Bound states of a waveguide link with two leads

· · · · A → ·
· · · · B · ·
· C · · D E ·
· F G H I J K
· L M N O P ·
← Q R S · T ·

A to T are unit squares. Each arrow continues its row or column to infinity. With hard walls, bound the eigenvalues λₙ of −∇² below the continuum.

Bounds are rounded outwards (lower ones down, upper ones up). Gaps and binding energies come from the printed numbers.

The leads are 1 wide, so the continuum's edge is π² = 9.869604. Cutting off the leads and separating these pieces, with Neumann conditions on all sides that aren't entirely wall, can only lower any level that lies below the edge:

piece | size | hard on | levels/π²
A | 1×1 | left, top | (1/2)² + (1/2)² = 1/2; too high: (1/2)² + (3/2)² = 5/2
B | 1×1 | left, right | too high: 1 + 0 = 1
C | 1×1 | left, right, top | too high: 1 + (1/2)² = 5/4
DE | 2×1 | left, right | (1/2)² + 0 = 1/4; too high: 1 + 0 = 1
FL | 1×2 | left | (1/2)² + 0 = 1/4; (1/2)² + (1/2)² = 1/2; too high: (1/2)² + 1 = 5/4
GHMNRS | 2×3 | bottom, top | 0 + (1/3)² = 1/9; (1/2)² + (1/3)² = 13/36; 0 + (2/3)² = 4/9; (1/2)² + (2/3)² = 25/36; too high: 0 + 1 = 1
IJOP | 2×2 | no side | 0 + 0 = 0; 0 + (1/2)² = 1/4; (1/2)² + 0 = 1/4; (1/2)² + (1/2)² = 1/2; too high: 0 + 1 = 1
K | 1×1 | right, bottom, top | too high: (1/2)² + 1 = 5/4
Q | 1×1 | bottom | 0 + (1/2)² = 1/4; too high: 1 + (1/2)² = 5/4
T | 1×1 | left, right, bottom | too high: 1 + (1/2)² = 5/4

With 13 values below 1, at most 13 levels lie there. Hard walls around DEIJOP (2×3, with 13/36 and 25/36) and FGHLMNQRS (3×3, with 2/9, 5/9, 5/9 and 8/9) prove at least six.

Cut each lead off. A hard wall at the cut raises the levels. A Robin wall with the coefficient κ = √(t − ε), where t is that lead's threshold, can only lower any level that lies below the energy ε. With ε at the edge, finite elements (Lehmann–Goerisch from below, Ritz from above) bracket the count:

lead kept, in widths | Robin levels ≥ | hard levels ≤ | count | time
0 | 1.798, 2.618, 4.304, 5.204, 5.938, 6.632, 8.096, 8.258, 9.230, 9.663, 10.11 | 1.822, 2.644, 4.439, 5.268, 6.028, 7.015, 8.321, 9.413, 9.788, 10.38 | 9 to 10 | 0.6 s
1/2 | 1.811, 2.632, 4.380, 5.238, 5.988, 6.801, 8.190, 8.861, 9.314, 9.697, 10.10 | 1.813, 2.634, 4.391, 5.245, 6.000, 6.862, 8.242, 9.301, 9.575, 10.15 | 9 to 10 | 0.6 s
3/2 | 1.811, 2.632, 4.385, 5.241, 5.993, 6.830, 8.213, 9.051, 9.365, 9.721, 10.08 | 1.812, 2.633, 4.386, 5.242, 5.995, 6.833, 8.218, 9.134, 9.419, 9.829, 10.17 | 10 | 0.8 s

Putting ε at each level gives the lower bounds below, and trial tails that decay at the rate κ give the upper ones. Binding is the edge minus the upper bound.

n | κ | lower | upper | binding/edge | gap/binding
1 | 2.838 | 1.81169 | 1.81171 | 81.6% | 0.00025%
2 | 2.689 | 2.63284 | 2.63286 | 73.3% | 0.00028%
3 | 2.341 | 4.38546 | 4.38550 | 55.6% | 0.00073%
4 | 2.151 | 5.24136 | 5.24140 | 46.9% | 0.00086%
5 | 1.968 | 5.99394 | 5.99404 | 39.3% | 0.0026%
6 | 1.742 | 6.83152 | 6.83161 | 30.8% | 0.0030%
7 | 1.286 | 8.21506 | 8.21522 | 16.8% | 0.0097%
8 | 0.8825 | 9.09043 | 9.09057 | 7.89% | 0.018%
9 | 0.6939 | 9.38769 | 9.38786 | 4.88% | 0.035%
10 | 0.3448 | 9.75032 | 9.75059 | 1.21% | 0.23%

So exactly ten levels lie below the edge. The maps give the trial probabilities in percent (uncertified), with the sign of ψ, or ± where both signs matter.

n = 1, with under 1% in the leads:
 ·  ·  · <1  ·  ·
 ·  ·  · <1  ·  ·
<1  ·  ·  1  1  ·
 2  9  9  7  3 <1
 6 24 19  6  1  ·
 2  7  3  · <1  ·

n = 2, with under 1% in the leads:
  ·   ·   ·  <1   ·   ·
  ·   ·   ·  <1   ·   ·
 <1   ·   ·  +5  +5   ·
 −2  −2  +2 +25 +18  <1
 −5 −10  ±2 +10  +7   ·
 −2  −4  −1   ·  <1   ·

n = 3, with under 1% in the leads:
  ·   ·   ·  <1   ·   ·
  ·   ·   ·  <1   ·   ·
 <1   ·   ·  −4  −5   ·
 −4  ±2 +12  ±5 −11  <1
−13  ±7 +20  +4  −1   ·
 −7  −4  +1   ·  <1   ·

n = 4, with under 1% in the leads:
  ·   ·   ·  <1   ·   ·
  ·   ·   ·  <1   ·   ·
 +1   ·   ·  <1  <1   ·
+16 +22  +4  <1  <1  <1
 ±5 ±11  ±6  <1  <1   ·
 −5 −20 −10   ·  <1   ·

n = 5, with under 1% in the leads:
  ·   ·   ·  <1   ·   ·
  ·   ·   ·  +1   ·   ·
 <1   ·   · +20 +15   ·
 −1  +1  ±1  ±7  ±6  <1
 −4  ±3  ±3 −17 −15   ·
 −3  ±1  +1   ·  −1   ·

n = 6, with 2% in the leads:
  ·   ·   ·  <1   ·   ·
  ·   ·   ·  <1   ·   ·
 <1   ·   ·  +4  ±1   ·
 −1  −2  +8 +13 −13  −2
 +7  ±5  ±5  ±3 −12   ·
+14  ±3  −4   ·  −1   ·

n = 7, with 1% in the leads:
  ·   ·   ·  <1   ·   ·
  ·   ·   ·  +1   ·   ·
 +2   ·   ·  +3  <1   ·
+20  ±9 −11  +3  −8  −2
 ±4  ±4  ±7  +5  −1   ·
 −7  ±3  +9   ·  <1   ·

n = 8, with 19% in the leads:
  ·   ·   · +33   ·   ·
  ·   ·   · +21   ·   ·
 <1   ·   ·  +7  ±1   ·
 −2  <1  <1  −1  −4  −1
 <1  +1  <1  +2  +6   ·
 <1  <1  −1   ·  +1   ·

n = 9, with 11% in the leads:
  ·   ·   ·  +4   ·   ·
  ·   ·   ·  +1   ·   ·
 +1   ·   ·  −2  +3   ·
 +6  ±2  ±1  −9 +11  +4
 +3 −10 +14  ±3  ±1   ·
 +9  −3  +2   ·  <1   ·

n = 10, with 23% in the leads:
  ·   ·   ·  −9   ·   ·
  ·   ·   ·  ±3   ·   ·
 <1   ·   · +14  +5   ·
 <1  <1  −2  −8  −6  −1
 <1  ±1  +3  +4 +12   ·
 +2  −3  <1   ·  +4   ·